Density-matrix conditions for a C₁₂H₁₂ non-Kekulé diradical with one square in the Hubbard model

The molecule is C₁₂H₁₂, with the SMILES [CH2]C([CH2])=C(C=C)C=CC1=CC=C1. Its 12 carbons, numbered in that order, have one π orbital each, and the 12 bonds are 1–2–3, 4–5–6, 7–8–9–10–11–12, 2–4, 4–7 and 9–12. The Hamiltonian is H = −t Σ hᵢⱼ + U Σ nᵢ↑nᵢ↓, where hᵢⱼ = Σσ (c†ᵢσ cⱼσ + h.c.) hops along a bond. Here t = 1 and U = 3, so energies are in units of t.

We bound E₀, the lowest energy of this finite lattice model with 12 π electrons and any spin, by minimizing ⟨H⟩ under conditions that every two-electron density matrix obeys. The dual solutions are verified in interval arithmetic.

Bounds are rounded outwards (lower ones down, upper ones up, after a tiny safety margin that can shift even round values). Gaps, gains and their percentages come from the printed numbers.

The Hückel levels are ±2.232, ±2.038, ±1.271, ±1.070, ±0.323 and 0 (twice), so 12 free electrons leave an open shell, with two in the two orbitals at 0. The best determinant found, with Sᶻ = 1, gives E₀ ≤ −6.776 and a Lanczos vector of spin 1 over 853,776 determinants gives E₀ ≤ −7.692, a correlation energy of 0.916.

Averaged over spin rotations and the four permutations of the atoms that preserve H, the one- and two-electron density matrices have 2967 distinct entries, which fix ⟨H⟩ and are tied by ⟨Σnᵢ⟩ = 12 and ⟨c†c(Σnᵢ − 12)⟩ = 0. Condition D asks for ⟨A†A⟩ ≥ 0 for every combination A of products cc, which gives blocks of 78 singlet and 66 triplet pairs. Alone, it lets all 66 electron pairs take the ground state of two electrons with the one-body terms divided by 11. That energy is at least −0.3891 for a singlet and −0.3882 for a triplet, so E₀ ≥ 66×(−0.3891) = −25.6806. This puts 8.13 electrons in one orbital.

Q does the same for c†c†, and G for c†c less a constant, with 144 charge and 144 spin operators. T1 and T2 ask for ⟨A†A + AA†⟩ ≥ 0 with A made of ccc or of c†cc, in which three-electron terms cancel. Here their terms lie on at most two atoms or on one of the 15 connected triples. Symmetry splits the blocks further.

conditions | largest block | seconds | E₀ ≥ | gap/correlation energy
DQ | 57 | 14 | −10.286 | 283%
DG | 102 | 32 | −8.136 | 48%
DQG | 102 | 32 | −8.071 | 41%
DQG + T1 | 113 | 36 | −7.949 | 28%
DQG + T2 terms within a bond | 102 | 28 | −8.071 | 41%
DQG + T2 terms on any two atoms | 286 | 47 | −7.931 | 26%
DQG + T1 + T2 | 349 | 75 | −7.852 | 17%

The optima found violate the missing conditions by these lowest eigenvalues, for A with a unit vector of coefficients over distinct products of spin orbitals.

optimum | Q (singlet, triplet) | G (charge, spin) | T1 (spin ½, 3/2) | T2 (spin ½, 3/2)
D | −4.9, −4.9 | −27, −41 | −4.3, −2.0 | −17, −15
DQ | imposed | −0.68, −0.65 | −0.12, −0.051 | −0.65, −0.57
DG | −0.065, −0.010 | imposed | −0.053, −0.024 | −0.078, −0.030
DQG | imposed | imposed | −0.017, −0.022 | −0.023, −0.031
DQG + T1 | imposed | imposed | imposed | −0.042, −0.021

A most violated T2 operator at the DQG optimum has 0%, 33% and 67% of its weight on one, two and three atoms. Of the 0.219 that T1 and T2 gain together, T1 alone brings 56% and T2 within bonds 0%. Taking one block out of DQG lowers its unrounded bound by 0.335 for G's spin block, 0.142 for G's charge block, 0.060 for D's singlets and 0.060 for Q's singlets, and by under 0.001 for D's triplets or Q's triplets. Some of the uncertified optimal moments compare with the symmetry-averaged trial state's as follows.

moment | DQ | DQG | all five | trial state
⟨n₁↑n₁↓⟩ | 0.042 | 0.070 | 0.073 | 0.077
⟨n₂↑n₂↓⟩ | 0.071 | 0.139 | 0.148 | 0.151
⟨n₄↑n₄↓⟩ | 0.062 | 0.126 | 0.142 | 0.147
⟨n₅↑n₅↓⟩ | 0.063 | 0.123 | 0.128 | 0.130
⟨n₆↑n₆↓⟩ | 0.055 | 0.092 | 0.098 | 0.100
⟨h₁₂⟩ | 1.177 | 1.076 | 1.072 | 1.092
⟨h₂₄⟩ | 0.632 | 0.770 | 0.782 | 0.719
⟨h₄₅⟩ | 0.773 | 0.861 | 0.840 | 0.795
⟨h₄₇⟩ | 1.262 | 1.089 | 1.119 | 1.169
⟨h₅₆⟩ | 1.587 | 1.385 | 1.407 | 1.446
⟨S₁·S₂⟩ | −0.795 | −0.325 | −0.307 | −0.303
⟨S₂·S₄⟩ | −0.220 | −0.154 | −0.142 | −0.113
⟨S₄·S₅⟩ | −0.341 | −0.191 | −0.174 | −0.145
⟨S₄·S₇⟩ | −0.833 | −0.288 | −0.293 | −0.309
natural occupation 5 | 1.784 | 1.530 | 1.505 | 1.561
natural occupation 6 | 1.000 | 1.000 | 1.000 | 1.000
natural occupation 7 | 1.000 | 1.000 | 1.000 | 1.000
natural occupation 8 | 0.216 | 0.470 | 0.495 | 0.439

As U varies, the first three rungs give these lower bounds.

U | best determinant | trial spin | E₀ ≤ | DQ | DG | DQG | last gap/correlation energy
−4 | −29.159 | 0 | −30.470 | −264.001 | −31.082 | −30.962 | 38%
1 | −11.149 | 1 | −11.350 | −12.107 | −11.437 | −11.419 | 34%
2 | −8.669 | 1 | −9.297 | −11.059 | −9.566 | −9.519 | 35%
4 | −5.443 | 1 | −6.470 | −9.668 | −7.034 | −6.962 | 48%
8 | −2.926 | 1 | −3.797 | −7.983 | −4.454 | −4.404 | 70%
16 | −1.490 | 1 | −2.009 | −6.133 | −2.509 | −2.491 | 93%